The Neumann gap of a dodecomino

· · · · A · ·
· · B C D E F
G H I J K L ·

With ∂ψ/∂n = 0 on the boundary of these 12 unit squares, the continuum −∇² has λ₁ = 0. Bound λ₂. Refine the bounds with high-order elements.

Bounds are rounded outwards (lower ones down, upper ones up). Widths come from the printed bounds.

Let m be the mean of ψ on a square. Over adjacent pairs, Σ(m − m′)² ≤ ∫|∇ψ|², and the variance within the squares is at most ∫|∇ψ|²/π². Adding the variances between and within them gives 1/λ₂ ≤ 1/a + 1/π², where a is the gap of the squares' graph Laplacian.

Dropping IJ, JK and KL leaves a tree. Join every pair of squares by its path. By Cauchy–Schwarz, 12/a is at most the largest total length of the paths through one link.

link | smaller side | sizes | each side's summed distances to it | total length
CD | BCGHIJ | 6, 6 | 11, 7 | 6×6 + 6×11 + 6×7 = 144
BC | BGHI | 4, 8 | 6, 14 | 4×8 + 8×6 + 4×14 = 136
BI | GHI | 3, 9 | 3, 22 | 3×9 + 9×3 + 3×22 = 120
DE | EFL | 3, 9 | 2, 19 | 3×9 + 9×2 + 3×19 = 102
HI | GH | 2, 10 | 1, 31 | 2×10 + 10×1 + 2×31 = 92
GH | G | 1, 11 | 0, 41 | 11 + 41 = 52
EF | F | 1, 11 | 0, 29 | 11 + 29 = 40
EL | L | 1, 11 | 0, 29 | 11 + 29 = 40
AD | A | 1, 11 | 0, 23 | 11 + 23 = 34
CJ | J | 1, 11 | 0, 23 | 11 + 23 = 34
DK | K | 1, 11 | 0, 23 | 11 + 23 = 34

So a ≥ 1/12 and λ₂ ≥ 0.0826. The full Laplacian has the diagonal (1, 2, 3, 4, 3, 1, 1, 2, 3, 3, 3, 2). With 0.23 taken off it, the pivots are 0.770, 1.77, 2.21, 2.02, 2.27, 0.330, 0.770, 0.471, −0.111, 18.5, 2.30, 0.0022. Only I's is negative, so a > 0.23 and λ₂ ≥ 0.224. From above, try a bilinear ψ with these corner values:

  ·   ·   ·   ·  −7  −6   ·   ·
  ·   ·   5   3  −4  −7 −11 −12
 20  17   9   3  −2  −7 −10 −12
 20  17  11   4  −2  −7  −9   ·

Summed from A to L, ∫|∇ψ|² = (28 + 136 + 226 + 106 + 76 + 16 + 54 + 304 + 268 + 184 + 150 + 40)/6 = 794/3, ∫ψ² = (1306 + 964 + 112 + 952 + 2794 + 4564 + 12348 + 6712 + 1774 + 112 + 804 + 2470)/36 = 8728/9 and ∫ψ = 3/4. Without its mean, ψ gives λ₂ ≤ 0.273. On triangles of diameter h, Crouzeix–Raviart elements with Liu's correction, and conforming linear ones, give these lower and upper bounds:

h | edges | lower | upper | width/upper | time
1 | 82 | 0.239 | 0.273 | 12% | 8 ms
1/2 | 308 | 0.248 | 0.262 | 5.3% | 10 ms
1/4 | 1192 | 0.2525 | 0.2572 | 1.8% | 30 ms
1/8 | 4688 | 0.2538 | 0.2557 | 0.74% | 0.2 s (also bounding λ₃ to λ₆)

The finest mesh also proves λ₃ ≥ ρ = 0.717. For a normalized trial state u of energy Λ < ρ and a field σ with div σ = −Λu and σ·n = 0 on the walls, let η² = ∫|σ − ∇u|². Lehmann–Goerisch gives 1/λ₂ ≤ 1/Λ + ρη²/(Λ²(ρ − Λ)).

degree | triangles | η² | lower | upper Λ | width/upper | time
2 | 48 | 0.00334 | 0.2520 | 0.2572 | 2.0% | 10 ms
3 | 144, graded | 4.5×10⁻⁵ | 0.254711 | 0.2547815 | 0.028% | 30 ms
4 | 240, graded | 1.25×10⁻⁶ | 0.2547480 | 0.2547500 | 0.00079% | 60 ms